Casimir bounds for a Heisenberg magnet on a graph of six sites and 15 bonds

Site i has spin sᵢ and spin vector Sᵢ (ħ = 1). Enclose the lowest eigenvalue E₀ of
  (a) H = S₁·S₂ + S₁·S₃ + S₁·S₄ + S₁·S₅ + S₁·S₆ + S₂·S₃ + S₂·S₄ + S₂·S₅ + S₂·S₆ + S₃·S₄ + S₃·S₅ + S₃·S₆ + S₄·S₅ + S₄·S₆ + S₅·S₆, with all spins 1
  (b) H = S₁·S₂ + S₁·S₃ + S₁·S₄ + S₁·S₅ + S₁·S₆ + S₂·S₃ + S₂·S₄ + S₂·S₅ + S₂·S₆ + S₃·S₄ + S₃·S₅ + S₃·S₆ + S₄·S₅ + S₄·S₆ + S₅·S₆, with all spins 1/2

(a) Giving each term its own lowest eigenvalue, E₀ ≥ −30. Larger blocks can do better, and the addition of angular momenta solves some of them.

If the spins of two groups of sites add up to p ≥ q, the scalar product of their spin vectors is at least −q(p + 1). Allowing stars (a site with some of its neighbours), write H as the sum of the left sides in
  (1/2)S₁·(S₂ + S₃ + S₄ + S₅ + S₆) ≥ −(1/2)·1·6 = −3
  (1/2)S₂·(S₁ + S₃ + S₄ + S₅ + S₆) ≥ −3
  (1/2)S₃·(S₁ + S₂ + S₄ + S₅ + S₆) ≥ −3
  (1/2)S₄·(S₁ + S₂ + S₃ + S₅ + S₆) ≥ −3
  (1/2)S₅·(S₁ + S₂ + S₃ + S₄ + S₆) ≥ −3
  (1/2)S₆·(S₁ + S₂ + S₃ + S₄ + S₅) ≥ −3
The shared terms add up: 1/2 + 1/2 = 1 for S₁·S₂, S₁·S₃, S₁·S₄, S₁·S₅, S₁·S₆, S₂·S₃, S₂·S₄, S₂·S₅, S₂·S₆, S₃·S₄, S₃·S₅, S₃·S₆, S₄·S₅, S₄·S₆, S₅·S₆. So E₀ ≥ −18.

Over all pairs of a group with total spin S, Σ Sᵢ·Sⱼ = [S(S+1) − Σ sᵢ(sᵢ+1)]/2. Allowing fully connected groups of up to five sites, write H as the sum of the left sides in
  (1/4)[S₁·S₂ + S₁·S₃ + S₁·S₄ + S₁·S₅ + S₂·S₃ + S₂·S₄ + S₂·S₅ + S₃·S₄ + S₃·S₅ + S₄·S₅] ≥ (1/4)(0 − 5·2)/2 = −5/4
  (1/4)[S₁·S₂ + S₁·S₃ + S₁·S₄ + S₁·S₆ + S₂·S₃ + S₂·S₄ + S₂·S₆ + S₃·S₄ + S₃·S₆ + S₄·S₆] ≥ −5/4
  (1/4)[S₁·S₂ + S₁·S₃ + S₁·S₅ + S₁·S₆ + S₂·S₃ + S₂·S₅ + S₂·S₆ + S₃·S₅ + S₃·S₆ + S₅·S₆] ≥ −5/4
  (1/4)[S₁·S₂ + S₁·S₄ + S₁·S₅ + S₁·S₆ + S₂·S₄ + S₂·S₅ + S₂·S₆ + S₄·S₅ + S₄·S₆ + S₅·S₆] ≥ −5/4
  (1/4)[S₁·S₃ + S₁·S₄ + S₁·S₅ + S₁·S₆ + S₃·S₄ + S₃·S₅ + S₃·S₆ + S₄·S₅ + S₄·S₆ + S₅·S₆] ≥ −5/4
  (1/4)[S₂·S₃ + S₂·S₄ + S₂·S₅ + S₂·S₆ + S₃·S₄ + S₃·S₅ + S₃·S₆ + S₄·S₅ + S₄·S₆ + S₅·S₆] ≥ −5/4
Here 1/4 + 1/4 + 1/4 + 1/4 = 1 for S₁·S₂, S₁·S₃, S₁·S₄, S₁·S₅, S₂·S₃, S₂·S₄, S₂·S₅, S₃·S₄, S₃·S₅, S₄·S₅, S₁·S₆, S₂·S₆, S₃·S₆, S₄·S₆, S₅·S₆. So E₀ ≥ −15/2 = −7.5. Allowing bipartite blocks (two groups with every bond between them) gains nothing.

For an upper bound, take the state with
  the singlets S₁·S₆ = S₂·S₅ = S₃·S₄ = −2
A bond between separate factors of the state gives ⟨Sᵢᶻ⟩⟨Sⱼᶻ⟩. This gives ⟨H⟩ = −2 − 2 − 2 = −6.

Hence −7.5 ≤ E₀ ≤ −6, a gap of 25% of the trial energy's depth below the spectrum's mean (at 0). Numerically (uncertified) E₀ ≈ −6.0000, so the lower bound has all of the slack.

(b) Term by term, E₀ ≥ −45/4.

Allowing stars, write H as the sum of the left sides in
  (1/2)S₁·(S₂ + S₃ + S₄ + S₅ + S₆) ≥ −(1/2)·(1/2)·(7/2) = −7/8
  (1/2)S₂·(S₁ + S₃ + S₄ + S₅ + S₆) ≥ −7/8
  (1/2)S₃·(S₁ + S₂ + S₄ + S₅ + S₆) ≥ −7/8
  (1/2)S₄·(S₁ + S₂ + S₃ + S₅ + S₆) ≥ −7/8
  (1/2)S₅·(S₁ + S₂ + S₃ + S₄ + S₆) ≥ −7/8
  (1/2)S₆·(S₁ + S₂ + S₃ + S₄ + S₅) ≥ −7/8
Here 1/2 + 1/2 = 1 for S₁·S₂, S₁·S₃, S₁·S₄, S₁·S₅, S₁·S₆, S₂·S₃, S₂·S₄, S₂·S₅, S₂·S₆, S₃·S₄, S₃·S₅, S₃·S₆, S₄·S₅, S₄·S₆, S₅·S₆. So E₀ ≥ −21/4 = −5.25.

Allowing fully connected groups of up to five sites, write H as the sum of the left sides in
  (1/4)[S₁·S₂ + S₁·S₃ + S₁·S₄ + S₁·S₅ + S₂·S₃ + S₂·S₄ + S₂·S₅ + S₃·S₄ + S₃·S₅ + S₄·S₅] ≥ (1/4)(3/4 − 5·(3/4))/2 = −3/8
  (1/4)[S₁·S₂ + S₁·S₃ + S₁·S₄ + S₁·S₆ + S₂·S₃ + S₂·S₄ + S₂·S₆ + S₃·S₄ + S₃·S₆ + S₄·S₆] ≥ −3/8
  (1/4)[S₁·S₂ + S₁·S₃ + S₁·S₅ + S₁·S₆ + S₂·S₃ + S₂·S₅ + S₂·S₆ + S₃·S₅ + S₃·S₆ + S₅·S₆] ≥ −3/8
  (1/4)[S₁·S₂ + S₁·S₄ + S₁·S₅ + S₁·S₆ + S₂·S₄ + S₂·S₅ + S₂·S₆ + S₄·S₅ + S₄·S₆ + S₅·S₆] ≥ −3/8
  (1/4)[S₁·S₃ + S₁·S₄ + S₁·S₅ + S₁·S₆ + S₃·S₄ + S₃·S₅ + S₃·S₆ + S₄·S₅ + S₄·S₆ + S₅·S₆] ≥ −3/8
  (1/4)[S₂·S₃ + S₂·S₄ + S₂·S₅ + S₂·S₆ + S₃·S₄ + S₃·S₅ + S₃·S₆ + S₄·S₅ + S₄·S₆ + S₅·S₆] ≥ −3/8
Here 1/4 + 1/4 + 1/4 + 1/4 = 1 for S₁·S₂, S₁·S₃, S₁·S₄, S₁·S₅, S₂·S₃, S₂·S₄, S₂·S₅, S₃·S₄, S₃·S₅, S₄·S₅, S₁·S₆, S₂·S₆, S₃·S₆, S₄·S₆, S₅·S₆. So E₀ ≥ −9/4 = −2.25.

For an upper bound, take the state with
  the singlets S₁·S₅ = S₂·S₄ = S₃·S₆ = −3/4
This gives ⟨H⟩ = −3/4 − 3/4 − 3/4 = −9/4 = −2.25. The bounds meet, so E₀ = −9/4 = −2.25.